A one-dimensional cluster A₂BC with contact forces

The real line holds two bosons A of mass 4, one particle B of mass 2 and one particle C of mass 1. H = Σpᵢ²/2mᵢ + Σgᵢⱼδ(xᵢ − xⱼ) over six pairs (ħ = 1), where g(AA) = −1, g(AB) = −4, g(AC) = −2 and g(BC) = −1. Is A₂BC stable, and where is the bottom E of its spectrum?

Decimal bounds, including those on the margin of stability, are rounded outwards (lower ones down, upper ones up). Percentages come from the printed bounds.

A pair of reduced mass μ has the cusp exp(−κ|x|), with κ = −μg: κ(AA) = 1 × 2 = 2, κ(AB) = 4 × 4/3 = 16/3, κ(AC) = 2 × 4/5 = 8/5 and κ(BC) = 1 × 2/3 = 2/3. So A₂ is bound at −½ × 2 × 1 = −1, AB is bound at −½ × 16/3 × 4 = −32/3, AC is bound at −½ × 8/5 × 2 = −8/5 and BC is bound at −½ × 2/3 × 1 = −1/3.

Hall–Post: the internal kinetic energy is the sum of the pairs' relative ones with weights (mᵢ + mⱼ)/11, and each weight divides that pair's energy. That gives E ≥ −1/(8/11) − 2 × (32/3)/(6/11) − 2 × (8/5)/(5/11) − (1/3)/(3/11) = −29249/600 ≥ −48.7484.

Barta: E is at least the least Hψ/ψ of any positive ψ. The product ψ of the six cusps cancels every δ, and decays in each gap at the rate a = Σκ of the pairs spanning it. With vᵢ = −∂ᵢ ln ψ/mᵢ, the six orderings up to reflection have
ordering | a | v | Hψ/ψ = −Σ½mv² | probability
AABC | 134/15, 208/15, 58/15 | −67/30, −37/30, 5, 58/15 | −4489/450 − 1369/450 − 25 − 1682/225 = −3412/75 | 0.1983
AACB | 134/15, 208/15, 34/3 | −67/30, −37/30, 38/15, 17/3 | −4489/450 − 1369/450 − 722/225 − 289/9 = −10876/225 | 0.0677
ABAC | 134/15, 48/5, 58/15 | −67/30, −1/3, 43/30, 58/15 | −4489/450 − 1/9 − 1849/450 − 1682/225 = −4876/225 | 0.2865
ABCA | 134/15, 48/5, 134/15 | −67/30, −1/3, 2/3, 67/30 | −4489/450 − 1/9 − 2/9 − 4489/450 = −4564/225 | 0.1240
ACAB | 134/15, 48/5, 34/3 | −67/30, −2/3, −13/30, 17/3 | −4489/450 − 2/9 − 169/450 − 289/9 = −9604/225 | 0.0977
BAAC | 34/3, 48/5, 58/15 | −17/3, 13/30, 43/30, 58/15 | −289/9 − 169/450 − 1849/450 − 1682/225 = −9916/225 | 0.2258
The least value, in AACB, proves E ≥ −10876/225 ≥ −48.3378. The probabilities go as 1/Πa, and averaging with their unrounded values gives E ≤ −35.1399.

The v need not be a gradient. Squaring ∂ᵢ + mᵢvᵢ proves E ≥ −max Σ½mv² whenever the separation speeds of two neighbours, before and after their exchange, add up to at least −2g: 2 for AA, 8 for AB, 4 for AC and 2 for BC. The optimum rounds to this, with v reversed and negated in mirror images.
ordering | v | Σ½mv²
AABC | −2.05, −1.05, 4.37, 3.67 | 36.44135
AACB | −2, −1, 2.21, 4.91 | 36.55015
ABAC | −3, −0.42, 2.16, 4.23 | 36.45405
ABCA | −3.11, −0.04, 0.96, 2.89 | 36.5108
ACAB | −2.37, −0.73, 0.06, 4.99 | 36.40755
BAAC | −5.1, 0.32, 1.32, 3.68 | 36.4708
In BAAC, for instance, BA has 5.42 + 2.58 = 8 with ABAC, AA has 2 × 1 = 2 and AC has 2.36 + 1.64 = 4 with BACA. Hence E ≥ −36.55015.

For an upper bound, let the rate in a gap depend freely on the two groups that it separates: a = 9.9 for A–ABC, 10.5 for B–A₂C, 3.9 for C–A₂B, 13.1 for A₂–BC and 10.6 for AB–AC.
ordering | probability | v | Σ½mv² | contacts Σga
AABC | 0.2119 | −2.475, −0.8, 4.6, 3.9 | 42.30 | −9.9 − 52.4 − 3.9 = −66.2
AACB | 0.0787 | −2.475, −0.8, 2.6, 5.25 | 44.47 | −9.9 − 26.2 − 10.5 = −46.6
ABAC | 0.2619 | −2.475, −0.35, 1.675, 3.9 | 25.59 | −39.6 − 42.4 − 7.8 = −89.8
ABCA | 0.1032 | −2.475, −0.35, 0.7, 2.475 | 24.87 | −39.6 − 10.6 − 19.8 = −70
ACAB | 0.0973 | −2.475, −0.7, 0.025, 5.25 | 40.06 | −19.8 − 21.2 − 42 = −83
BAAC | 0.2470 | −5.25, −0.025, 1.675, 3.9 | 40.78 | −42 − 10.6 − 7.8 = −60.4
The unrounded entries give E ≤ −35.7307, and sums of 3, 8 and 24 such functions, with identical particles told apart and then symmetrized, give −35.8072, −35.9606 and −35.9773 (0.97 s).

Against E ≤ −35.9773, relative gaps are 35% for Hall–Post, 34% for Barta and 1.4% for the unrounded v, whose bound is −36.4639 (8 ms). Uncertified, the optimum's multipliers (and the trial state) give probability 0.226 (0.253) to ABAC, 0.266 (0.251) to BAAC and 0.234 (0.220) to AABC, the trial state's three likeliest orderings, while ⟨δ⟩ is 5.00 (5.34) for AA, 6.65 (6.48) for AB, 2.99 (3.01) for AC and 2.76 (2.74) for BC.

The same bound on the fragments gives thresholds of at least −28.2900 for C + A₂B, at least −13.9225 for A + ABC, −184/15 for AB + AC, at least −5.8214 for B + A₂C and −4/3 for A₂ + BC. So A₂BC is stable, by at least 7.6873, or about 21% of |E|.